¹²C in the p3/2–p1/2 shell model with a surface delta force, spin 0

¹²C is modelled as four protons and four neutrons outside an inert ⁴He core, in the finite basis of the orbits 0p3/2 and 0p1/2 at ε = 0 and 3 MeV. They interact only through the surface delta force −4πA δ(Ω₁₂), with all radial integrals set to 1 and A = 2 MeV. Bound E, the lowest of the 9 levels with spin I = 0.

After allowing for any numerical error, bounds are rounded outwards (lower ones down, upper ones up). Gaps come from the printed numbers, and each set of other percentages is rounded to sum to 100%.

Diagonal elements of the interaction V, in MeV:
p3/2–p3/2, J = 0…3: −4.00, −2.40, −0.80, −2.40
p3/2–p1/2, J = 1, 2: −4.00, −2.40 (T = 0) and 0, −1.60 (T = 1)
p1/2–p1/2, J = 0, 1: −2.00, −2.00
Between J = 0 pairs in p3/2, p1/2, V ≈ [−4.00, −2.83; −2.83, −2.00].

Average over all determinants of protons (p3/2)⁴, neutrons (p3/2)⁴. Pair counts times means of the unrounded V, isospin 0 then 1, are 10·(−2.4000) + 18·(−1.3333) for p3/2–p3/2. With Σε = 0, this centroid, taken without regard to spin, is −48.00.

H is the sum over 28 pairs of V + (ε₁ + ε₂)/7, whose lowest eigenvalues, with their (J, T), are at least −5.741 (0, 1), −5.724 (1, 0), −2.401 (3, 0) and −2.133 (2, 1). So E ≥ 28·(−5.741) ≥ −160.75. By Yang's bound one pair state holds at most 8·6/(2·12) = 2 pairs, so filling the multiplets gives E ≥ 6·(−5.741) + 6·(−5.724) + 14·(−2.401) + 2·(−2.133) ≥ −106.67.

Minimizing ⟨H⟩ over two-body density matrices that obey necessary conditions gives a lower bound. Coupled to good angular momentum, the matrix has 15 entries, with ⟨I²⟩ = 0. D, Q and G require ⟨O†O⟩ ≥ 0 for O = aa, a†a† and a†a, and T1 and T2 require ⟨O†O + OO†⟩ ≥ 0 for a†a†a† and a†a†a, in blocks labelled by the rank and isospin of O. Where a row's optimum clearly violates a block not yet imposed, one is named.
conditions | blocks, largest size | E ≥ | gap | violated eigenvalue | time
D | 6, 3 | −129.943 | 984% | G(0, 1): −4.1 | 20 ms
DQ | 12, 3 | −60.187 | 61% | G(0, 1): −0.67 | 30 ms
DG | 14, 4 | −55.719 | 2.1% | Q(1, 0): −0.023 | 50 ms
DQG | 20, 4 | −55.704 | 1.9% | T2(3/2, 1/2): −0.038 | 60 ms
+T1 | 27, 5 | −55.703 | 1.9% | T2(3/2, 1/2): −0.039 | 80 ms
+T2 | 36, 17 | −55.588 | 0.36% | – | 0.1 s
From above, diagonalization (51 states, 30 ms) gives −55.561. So −55.588 ≤ E ≤ −55.561 MeV, with the lower bound from the +T2 row, whose own certificate isn't printed. Gaps to that upper bound are shares of 7.561 MeV, the trial state's gain below the centroid.

In the trial state, the DQG certificate's squares make up its gap of 0.143 MeV (G 97%, Q 3%). Of its 8 G blocks, these matter most. Listed, from unrounded values, are the lowest eigenvalue at the DQ optimum, the MeV lost if the block is dropped, its squares' value in the trial state, and the main transitions in its leading square (where that is well determined).
block | eigenvalue | loss | value | transitions
(1, 0) | −0.45 | 1.6 | <0.001 | –
(2, 0) | 0.15 | 0.24 | 0.13 | 68% p1/2→p3/2, 32% p3/2→p1/2
(0, 1) | −0.67 | 0.021 | <0.001 | 67% p3/2→p3/2, 33% p1/2→p1/2

The orbits' occupations (uncertified), and the number of pairs in the fullest J = 0 isotriplet:
optimum | p3/2 | p1/2 | pairs
DQ | 5.60 | 2.40 | 1.20
DQG | 6.24 | 1.76 | 3.06
+T1 | 6.25 | 1.75 | 3.05
+T2 | 6.19 | 1.81 | 2.84
diagonalization | 6.18 | 1.82 | 2.79

The lowest level of each of these spins, with the same H, has these two lower bounds and upper bound:
I | DQG | +T2 | E ≤
0 | −55.71 | −55.59 | −55.56
2 | −52.37 | −51.90 | −51.75
4 | −43.49 | −43.07 | −43.06
Above the I = 0 level, I = 2 lies at 3.66 to 3.84 and I = 4 lies at 12.49 to 12.53 MeV.